Three electrons on a ring with a well

Three electrons (ħ = m = 1) move in the continuum on a ring of circumference 8, with −4 ≤ x ≤ 4, in the potential v(x) = −2χ[−0.25, 0.25], where χ is 1 on its interval and 0 elsewhere. They have the softened Coulomb repulsion w(r) = 2/√(r² + 1) along the chord r = (8/π)|sin(πΔx/8)|. E is the lowest doublet without flux. What does a flux Φ of half a quantum do?

Bounds, including those on w and one-electron levels, are rounded outwards (lower ones down, upper ones up). Tabulated gaps come from the printed numbers.

The lowest one-electron levels are:
Φ | orbital | free wavenumber | energy to first order in v | certified at least
0 | 1 | 0 | 0 − 0.125 | −0.381
0 | 2, 3 | ±(1/4)π | 0.308 − 0.125 ± 0.122 | 0.141, 0.304
0 | 4, 5 | ±(1/2)π | 1.234 − 0.125 ± 0.113 | 1.037, 1.220
½ | 1, 2 | ±(1/8)π | 0.077 − 0.125 ± 0.124 | −0.378, 0.076
½ | 3, 4 | ±(3/8)π | 0.694 − 0.125 ± 0.118 | 0.503, 0.686
Dropping w gives E ≥ −2 × 0.381 + 0.141 = −0.621, and w ≥ w(8/π) ≥ 0.731 for each of three pairs raises that to 1.572.

A preliminary trial state gives E ≤ 2.57. Bazley's inequality w ≥ P[P(w + c)⁻¹P]⁻¹P − c holds for any projection P and shift c > 0. If P keeps the orbital products with energy under the cutoff 2.57 + 3c, all others stay at or above 2.57, and a finite matrix gives the bound. Projected singly, the pairs in the orbitals (1,1,2), even or odd under exchange, would trade means for harmonic means:
pair | number | ⟨w⟩ | 1/⟨1/(w + 0.7)⟩ − 0.7
(1,1) even | 1 | 1.563 | 1.492
(1,2) odd | 1.5 | 0.899 − 0.057 ≈ 0.842 | 0.828
(1,2) even | 0.5 | 0.899 + 0.057 ≈ 0.956 | 0.900
First order is about −0.621 + 1.563 + 1.5 × 0.842 + 0.5 × 0.956 ≈ 2.683. The cutoff 4.67 keeps 89 doublets and gives 2.557. The best trial state's main configurations in the first eight orbitals have these uncertified weights.
orbitals | energy | in that matrix's lowest state | in the best trial state
(1,1,2) | −2 × 0.381 + 0.141 = −0.621 | 0.8543 | 0.8523
(1,2,2) | −0.381 + 2 × 0.141 = −0.099 | 0.0679 | 0.0691
(1,1,4) | −2 × 0.381 + 1.037 = 0.275 | 0.0241 | 0.0241
(1,3,3) | −0.381 + 2 × 0.304 = 0.227 | 0.0198 | 0.0200
(1,2,4) | −0.381 + 0.141 + 1.037 = 0.797 | 0.0134 | 0.0136
(2,3,3) | 0.141 + 2 × 0.304 = 0.749 | 0.0086 | 0.0087
(1,3,5) | −0.381 + 0.304 + 1.220 = 1.143 | 0.0063 | 0.0064
all others | – | 0.0056 | 0.0058

Rayleigh–Ritz gives upper bounds, and gaps are relative to w's effect, 3.18.
c | cutoff | states | lower | upper | gap | time
0.7 | 4.67 | 89 | 2.5578 | 2.5601 | 0.072% | 40 ms
2 | 8.57 | 220 | 2.55902 | 2.55953 | 0.016% | 50 ms
5 | 17.57 | 618 | 2.55919 | 2.55946 | 0.0085% | 0.22 s
10 | 32.57 | 1545 | 2.55920 | 2.55945 | 0.0079% | 2.4 s
At the fixed cutoff 17.57, c = 0.25 gives 2.55915, c = 2.5 gives 2.55918, c = 5 gives 2.55919 and c = 5.5 gives only the omitted states' 17.57 − 3 × 5.5 = 1.07. Altogether 2.55920 ≤ E ≤ 2.55945. Even without w, the enclosures of the orbital energies would leave a gap of 0.00031.

The same method encloses the other states.
state | bound without w | main orbitals and weight | lower | upper | minus E
lowest quartet at Φ = 0 | 0.064 | (1,2,3), 98% | 2.81003 | 2.81020 | [0.25058, 0.25100]
lowest doublet at Φ = ½ | −0.680 | (1,1,2), 83% | 2.50710 | 2.50735 | [−0.05235, −0.05185]
lowest quartet at Φ = ½ | 0.201 | (1,2,3), 99% | 2.92418 | 2.92436 | [0.36473, 0.36516]
The flux lowers the ground state by between 0.05185 and 0.05235. The ground state is a doublet at both fluxes.

Other repulsions give:
w | ground state at Φ = 0 | at Φ = ½ | shift
0.2/√(r² + 1) | doublet [−0.29001, −0.28970] | doublet [−0.34412, −0.34381] | [−0.05442, −0.05380]
0.5/√(r² + 1) | doublet [0.19884, 0.19914] | doublet [0.14954, 0.14984] | [−0.04960, −0.04900]
1/√(r² + 1) | doublet [1.00151, 1.00181] | doublet [0.95469, 0.95497] | [−0.04712, −0.04654]
3/√(r² + 1) | doublet [4.04328, 4.04350] | doublet [3.98661, 3.98683] | [−0.05689, −0.05645]